The saturation field of the Hubbard model on the honeycomb lattice

Spin-½ electrons move on an infinite two-dimensional lattice with sites A and B in each cell. Each cell's bonds, with the far end's cell offset in brackets, are A–B, B–A(1,0), B–A(0,1). Each site has three bonds.

  H = −Σ_bonds t T_ij + Σ_sites U d_i,

with T_ij = Σ_σ (c†_iσ c_jσ + h.c.), n_i = n_i↑ + n_i↓ and d_i = n_i↑ n_i↓. Here t = 1 and U = 8. There is n = 1 electron per site. A field adds −ω times the total Sᶻ. What is the least ω = ω_c at which the state with all spins up is a ground state?

Bounds are rounded outwards (lower ones down, upper ones up), and Lanczos's values of Δ up; a tiny safety margin can shift even round values. Percentages come from the printed bounds.

A lower bound on ω_c. The polarized state cannot hop, and is an eigenstate of H with energy 0 per site. If one flipped spin changes H by Δ, a dilute gas of them wins for ω < −Δ. Apply S⁻_A − S⁻_B, summed over the cells R with phase exp(ik·R) at k = (0, 0). Lanczos's recursion from this state has the diagonal elements 0, 8, 8, 8, 8 and squared couplings 12, 8, 12, 20/3. Two vectors give Δ = 4 − √(16 + 12) ≤ −1.2915, and further ones −1.4031, −1.4218 and −1.4235.
A larger basis has every configuration, up to translation, that H reaches in a few steps from a flip within one site. With 128 of them, the lowest Δ is about −1.424 at k = (0, 0), −1.252 at (0, π/2), −0.968 at (0, π), −1.199 at (π/3, −π/3), −0.737 at (2π/3, −2π/3), −1.137 at (2π/3, 2π/3) and −0.970 at (π, π/2). At k = (0, 0) the proved bounds are:
steps | configurations | ω_c is at least
1 | 8 | 1.2915
2 | 20 | 1.4031
3 | 38 | 1.4218
4 | 62 | 1.4236
6 | 128 | 1.4239
Going on to 470 configurations adds nothing at this precision.
The flip can also fall apart. A hole at k = (0, 0) changes H by at most −3.0000, and a distant down electron at k = (0, 0) by at most 5.0000, which together prove nothing.

An upper bound. Spread the terms of one cell of H − ωSᶻ − μ Σ n_i over equivalent places in a cluster operator h. The whole is then a positive sum of symmetric copies of h, so if all spins up is lowest in each, it is an exact ground state. The table has the least ω for which this was proved, with each type of term's total shared equally and with the shares optimized. All sites are equivalent. Sites are named by position, so B10 is site B of cell (1,0).
row | sites | bonds | equal weights | optimized | excess over 1.4239 | seconds
(a) | A00 B00 | 1 | 3.212 | 3.212 | 126% | <0.1
(b) | A00 B00 A01 | 2 | 3.011 | 2.425 | 70% | <0.1
(c) | A00 B00 A01 A10 | 3 | 3.255 | 2.001 | 41% | 0.1
(d) | A01 B01 A10 B10 A11 | 4 | 2.687 | 2.054 | 44% | 0.4
(e) | A00 B00 A01 B01 A10 | 4 | 3.067 | 1.864 | 31% | 0.5
(f) | B00 A01 B01 A10 B10 A11 | 6 | 2.018 | 2.018 | 42% | 0.6
(g) | A01 B01 A02 B10 A11 B11 | 5 | 3.134 | 1.734 | 22% | 0.8
(h) | A00 B00 A01 B01 A10 B10 A11 | 7 | 2.219 | 1.779 | 25% | 3
(i) | A01 B01 A02 B02 B10 A11 B11 | 6 | 3.038 | 1.690 | 19% | 4

Row (a), with sites numbered from 1 as listed, has bonds 12. At ω = 3.22 and μ = 1.403, take
  h = −3 T_12 + 16(d_1 + d_2)/2 − 2.806(n_1 + n_2)/2 − 6.44(Sᶻ_1 + Sᶻ_2)/2.
All spins up has −6.026. With Sᶻ lower by ½, 1, 3/2, … the lowest levels exceed that by about 0.01, 0.009, 3.23, 6.44. So ω_c ≤ 3.22. The table's 3.212 has a separate certificate, not shown, with less rounded coefficients.

Row (b) has bonds 12 23. At ω = 2.43 and μ = 2.869, take
  h = −3(T_12 + T_23)/2 + 3.576(d_1 + d_3)/2 + 12.424 d_2 − 0.28(n_1 + n_3)/2 − 5.458 n_2 − 2.432(Sᶻ_1 + Sᶻ_3)/2 − 2.428 Sᶻ_2.
All spins up has −8.168. The levels exceed that by about 0.07, 0.004, 0.36, 1.02, 3.58, 4.86. So ω_c ≤ 2.43. The table's 2.425 has a separate certificate.

Row (e) has bonds 12 23 25 34. At ω = 1.87 and μ = 4, take
  h = −1.548(T_12 + T_25)/2 − 1.137 T_23 − 0.315 T_34 + 1.887(d_1 + d_5)/2 + 10.453 d_2 + 3.77 d_3 − 0.11 d_4 − 0.944(n_1 + n_5)/2 − 5.226 n_2 − 1.885 n_3 + 0.055 n_4 − 0.945(Sᶻ_1 + Sᶻ_5)/2 − 1.66 Sᶻ_2 − 0.926 Sᶻ_3 − 0.209 Sᶻ_4.
All spins up has −9.87. The levels exceed that by about 0.001, 0.003, 0.04, 0.14, 0.42, 0.51, 1.00, 1.22, 3.49, 3.74. So ω_c ≤ 1.87. The table's 1.864 has a separate certificate.

Row (g) has bonds 12 23 25 45 56. At ω = 1.74 and μ = 3.454, take
  h = −1.896(T_12 + T_23 + T_45 + T_56)/4 − 1.104 T_25 + 1.924(d_1 + d_3 + d_4 + d_6)/4 + 14.076(d_2 + d_5)/2 − 0.234(n_1 + n_3 + n_4 + n_6)/4 − 6.674(n_2 + n_5)/2 − 1.079(Sᶻ_1 + Sᶻ_3 + Sᶻ_4 + Sᶻ_6)/4 − 2.401(Sᶻ_2 + Sᶻ_5)/2.
All spins up has −8.648. The levels exceed that by about 0.03, 0.002, 0.05, 0.12, 0.22, 0.31, 0.42, 0.52, 1.18, 1.41, 3.17, 3.48. So ω_c ≤ 1.74. The table's 1.734 has a separate certificate.

Row (i) is best, and equal weights reach only 2.018. Result: 1.4239 ≤ ω_c ≤ 1.69. So no larger complex can lie more than 0.2661 per flip below the best of the trial states. The upper bound comes from row (i), by a separate certificate that is not shown.